Enclosing the natural occupation numbers of ClBS

ClBS is linear, in the order Cl–B–S along z. It has Cl–B = 1.69 Å and B–S = 1.62 Å. Ĥ is the Coulomb Hamiltonian of 16 electrons (22 more are frozen) in 11 orbitals: 8σ² 9σ² 10σ² 3π⁴ 11σ² 4π⁴ of Hartree–Fock (RHF) in cc-pVDZ, and the lowest 3 of the 4 virtual combinations closest to the STO-3G space. Its rounded integrals define a finite-basis problem, not the continuum one. Energies are in mEh, with totals counted from E(RHF) = −881.786 Eh. The Fock levels are 8σ −1177 (84% on Cl), 9σ −970 (70% on S), 10σ −673 (71% on Cl), 3π −546 (86% on Cl), 11σ −529 (73% on S), 4π −394 (75% on S), 5π 201 (72% on B) and 12σ 311 (56% on B). Percentages are uncertified weights of orbitals on atoms and, below, of vectors in excitations i → a of the RHF determinant (only the largest are listed).

ψ is the lowest of 2377 ¹A₁ states (in C₂v), and n₁ ≥ … ≥ n₁₁ are the eigenvalues of its spin-summed one-electron density matrix. Given sharp floors L under its energy and β under the next level, bound them from the energies E and occupations of trial states φ: configuration interaction truncated by excitation rank. Bounds are rounded outwards. Widths are taken from the printed bounds; other table entries, intermediate steps and diagnostics use unrounded values.

As an exception, sums of occupations come from their rounded bounds. The margin (±) from Weyl's inequality is rounded up.

The second ¹A₁ level (91% 4π → 5π), rounded down, is β = 216. A verified Cholesky factorization of Ĥ − β plus a rank-one term proves that only ψ lies below it (this step needs the whole matrix, and is not timed below). A converged Temple bound gives L ≈ −58.9211. By Eckart, the angle between φ and ψ has sin²θ ≤ (E − L)/(β − L). Half of any orbital's occupation is a probability, sin²α, and no measurement separates two states by more than their angle, so α moves by at most θ. By min–max this holds for each n_k.

CISDT lies 1.2083 above L, so θ ≤ arcsin √(1.2083/274.921) ≈ 0.06635. Its n₉ = 0.0405 has α = 0.1429, so ψ's lies between 2 sin²(0.1429 − θ) and 2 sin²(0.1429 + θ), in [0.011, 0.087]. Its n₈ = 1.9659 has α = 1.4399, so ψ's lies between 2 sin²(1.4399 − θ) and 2 sin²(1.4399 + θ), in [1.923, 1.992]. Weyl's inequality with the trace distance gives only n₉ = 0.0405 ± 0.133, which does not even prove it positive. The last column divides by the uncertified true n₉ = 0.0426.
φ | dimension | ms to find φ | E − L | θ ≤ | true θ (uncertified) | n₈ of φ | of ψ | n₉ of φ | of ψ | width/n₉
RHF | 1 | <0.1 | 58.9 | 0.482 | 0.24 | 2 | [1.571, 2] | 0 | [0, 0.429] | 10
CISD | 97 | 0.4 | 4.50 | 0.129 | 0.053 | 1.9719 | [1.880, 2] | 0.0335 | [0, 0.131] | 3.1
CISDT | 449 | 7 | 1.21 | 0.0664 | 0.024 | 1.9659 | [1.923, 1.992] | 0.0405 | [0.011, 0.087] | 1.8
CISDTQ | 1281 | 150 | 0.120 | 0.0209 | 0.0065 | 1.9645 | [1.952, 1.975] | 0.0423 | [0.031, 0.056] | 0.59
CISDTQ5 | 2049 | 630 | 0.00374 | 0.00369 | 0.0011 | 1.9642 | [1.9621, 1.9661] | 0.0426 | [0.0405, 0.0448] | 0.10

With CISDTQ5's θ ≤ 0.00369:
occupation | φ's natural orbital | in φ | α | in ψ
n₁ | 87% 8σ | 1.9997 | 1.5582 | [1.99946, 1.99985]
n₂ | 83% 9σ | 1.9991 | 1.5499 | [1.99879, 1.99941]
n₃, n₄ | 90% 3π | 1.9954 | 1.5228 | [1.9946, 1.9961]
n₅ | 64% 11σ | 1.9912 | 1.5045 | [1.9902, 1.9922]
n₆ | 60% 10σ | 1.9826 | 1.4774 | [1.9812, 1.9840]
n₇, n₈ | 90% 4π | 1.9642 | 1.4365 | [1.9621, 1.9661]
n₉, n₁₀ | 100% 5π | 0.0426 | 0.1465 | [0.0405, 0.0448]
n₁₁ | 100% 12σ | 0.0230 | 0.1074 | [0.0214, 0.0246]

The weak occupations, from n₉ on, add up to [0.102, 0.115], while 16 less the others gives [0.100, 0.117]. Between 0.02 and 1.98, a common rule for choosing active orbitals, lie n₇ to n₁₁, and provably no others. Lowering L by 0.1 would widen n₉ to [0.032, 0.055], by 1 to [0.014, 0.085] and by 10 to [0, 0.217].

Varying B–S, with new orbitals, CISDTQ5 gives:
B–S | E − L | β − L | θ ≤ | n₈ of φ | of ψ | n₉ of φ | of ψ
1.40 Å | 0.00356 | 356 | 0.00317 | 1.9704 (4π) | [1.9688, 1.9720] | 0.0353 (5π) | [0.0336, 0.0370]
1.62 Å | 0.00374 | 275 | 0.00369 | 1.9642 (4π) | [1.9621, 1.9661] | 0.0426 (5π) | [0.0405, 0.0448]
1.90 Å | 0.00762 | 200 | 0.00617 | 1.9584 (4π) | [1.9548, 1.9619] | 0.0500 (5π) | [0.0462, 0.0540]
2.20 Å | 0.00619 | 147 | 0.00650 | 1.9338 (11σ) | [1.9290, 1.9384] | 0.0645 (12σ) | [0.0599, 0.0692]
2.60 Å | 0.00227 | 103 | 0.00471 | 1.9005 (11σ) | [1.8963, 1.9046] | 0.0919 (12σ) | [0.0880, 0.0960]

So n₉ rises at each step from 1.40 Å to 2.60 Å.